Boundary terms in a cluster bound for the spinless t–V model on the triangular necklace at n = 5/6

Spinless fermions move on an infinite one-dimensional lattice with sites A, B and C in each cell. Each cell's bonds, with the far end's cell offset in brackets, are of three types:
  α (in triangles): A–B, A–C, with t = 1, V = 0.5
  β (in triangles): B–C, with t = 1, V = 0.5
  γ (backbone): A–A(1), with t = 0.5, V = 0.25
Coordination numbers are 4 for A, and 2 for B and C.

  H = Σ_bonds [−t T_ij + V n_i n_j],

with T_ij = c†_i c_j + h.c. and n_i = c†_i c_i. There are n = 5/6 fermions per site, or 5/2 per cell, and e is the ground-state energy per site.

Take the cluster A0 A1 B1 C1 A2 B2 C2 A3, with sites numbered 1 to 8 in that order. Sites are named by position, so B1 is site B of cell 1. Which equalities between the means of equivalent operators raise its lower bound on e most, starting from equal weights?

Bounds are rounded outwards (lower ones down, upper ones up). Gaps and percentages come from the printed numbers.

Averaging a ground state over the lattice's symmetries keeps its energy and gives equivalent terms equal means. The equivalent sites are B ~ C. So if a cluster operator h has the same total coefficient, for each type of term, as one cell of H − μ Σ n_i, then 3e − 2.5μ = ⟨h⟩, which is at least the lowest level λ of h over all sectors of particle number. Each bound has its own best μ, and a cluster's means refer to a mixture of the lowest states of h with the right density. The cluster has the bonds α 23 24 56 57, β 34 67, γ 12 25 58. Equal weights give
  h = −0.5(T_23 + T_24 + T_34 + T_56 + T_57 + T_67) − (1/6)(T_12 + T_25 + T_58) + 0.25(n_2 n_3 + n_2 n_4 + n_3 n_4 + n_5 n_6 + n_5 n_7 + n_6 n_7) + (1/12)(n_1 n_2 + n_2 n_5 + n_5 n_8) − μ[0.25(n_1 + n_2 + n_5 + n_8) + 0.5(n_3 + n_4 + n_6 + n_7)],
and e ≥ −0.0527 at μ ≈ 3.14. The largest sector has 70 states. Some of the means that should agree are (uncertified)
  T_12 0.285, T_25 0.248;
  n_1 n_2 0.244, n_2 n_5 0.057;
  n_1 0.971, n_2 0.273.

Upper bounds come from trial states. Uncorrelated sites, filled at random, have energy 175/432. A Hartree–Fock state with about equal densities on equivalent sites gives e ≤ 0.1169. A matrix-product state of bond dimension 16 gives e ≤ 0.1166. A gap is the distance from a lower bound to 0.1166, relative to the energy 175/432 − 0.1166 ≈ 0.2885 gained over the uncorrelated sites.

If operators F and G are equivalent in the lattice, a multiple of F − G may be added to h, and the best one forces ⟨F⟩ = ⟨G⟩. Below, operators are averaged over the permutations generated by (6 7), (3 4) and (1 8)(2 5)(3 6)(4 7). For the five types of operator whose means disagree most, among simple ones on up to three orbitals, imposing just the most violated relation gives
  n_1 − n_2, with mean 0.698: e ≥ 0.0970;
  n_1 n_3 − n_2 n_6, with mean 0.654: e ≥ 0.0915;
  n_1 n_3 n_4 − n_2 n_6 n_7, with mean 0.609: e ≥ 0.0831;
  n_1 T_23 − n_2 T_56, with mean 0.302: e ≥ 0.0404;
  n_1 n_2 − n_2 n_5, with mean 0.187: e ≥ −0.0129.
Each step below makes such trials and keeps the best, reoptimizing all coefficients. An arrow is a translation, and ~ another symmetry.
step | F | G | their sites | ⟨F⟩, ⟨G⟩ before | both after | lower bound | its rise as a share of the starting gap
1 | n_1 | n_2 | A0 → A1 | 0.971, 0.273 | 0.602 | 0.0970 | 88%
2 | n_3 T_12 | n_3 T_25 | B1 A0 A1 ~ B1 A1 A2 | 0.737, 0.362 | 0.576 | 0.1039 | 4.1%
3 | n_3 T_45 | n_3 T_14 | B1 C1 A2 ~ B1 A0 C1 | −0.198, −0.219 | −0.207 | 0.1042 | 0.2%

Steps 2 and 3 bring in operators that h did not contain. Rounded to three decimals, the final certificate, at μ = 2.335, adds to h
  0.953(n_1 − n_2) + 0.075(n_3 T_12 − n_3 T_25) + 0.081(n_3 T_45 − n_3 T_14).
With 0, 1, 2, … fermions the lowest levels are about 0.00, −2.19, −4.28, −4.78, −5.14, −5.42, −5.525, −5.525, −5.26. The proved minimum gives e ≥ [−5.5248 + 2.335 × 2.5]/3 ≥ 0.1042.

Optimizing the weights of H's terms imposes 3 relations and gives 0.1039. Whole families add to that:
family | more relations | lower bound | share of that gap closed
+ n_k T_ij | 7 | 0.1043 | 3.1%
+ n_i n_j | 1 | 0.1043 | 3.1%
+ n_k n_i n_j | 2 | 0.1043 | 3.1%
+ T_ij | 1 | 0.1042 | 2.4%
+ the families on up to two orbitals together | 2 | 0.1043 | 3.1%
+ the families on up to three orbitals together | 11 | 0.1043 | 3.1%
The single families' largest mismatches at the optimized weights are n_3 T_45 −0.196 against n_3 T_14 −0.221; n_2 n_6 0.563 against n_1 n_3 0.560; n_2 n_6 n_7 0.521 against n_1 n_3 n_4 0.515; T_26 −0.196 against T_13 −0.221.
The last row took <0.1 s from a warm start, and the three chosen relations reach 99.9% of its gain over their starting point.

The gap 0.0123 of the best bound splits among the terms of H by the difference of their uncertified means:
term | coefficient per site | mean in the bound | in the best trial state | part of the gap
T_ij on α bonds | −2/3 | 0.28631 | 0.28741 | −0.00073
n_i n_j on α bonds | 1/3 | 0.55171 | 0.55304 | 0.00044
T_ij on β bonds | −1/3 | −0.10341 | −0.10580 | 0.00080
n_i n_j on β bonds | 1/6 | 0.89659 | 0.89420 | −0.00040
T_ij on γ bonds | −1/6 | 0.57359 | 0.51040 | 0.01053
n_i n_j on γ bonds | 1/12 | 0.27612 | 0.29458 | 0.00154
These approximate parts add up to 0.01218.

Result: 0.1043 ≤ e ≤ 0.1166, a gap of 4.3%. The lower bound comes from adding the family n_k T_ij, by a separate certificate that is not shown.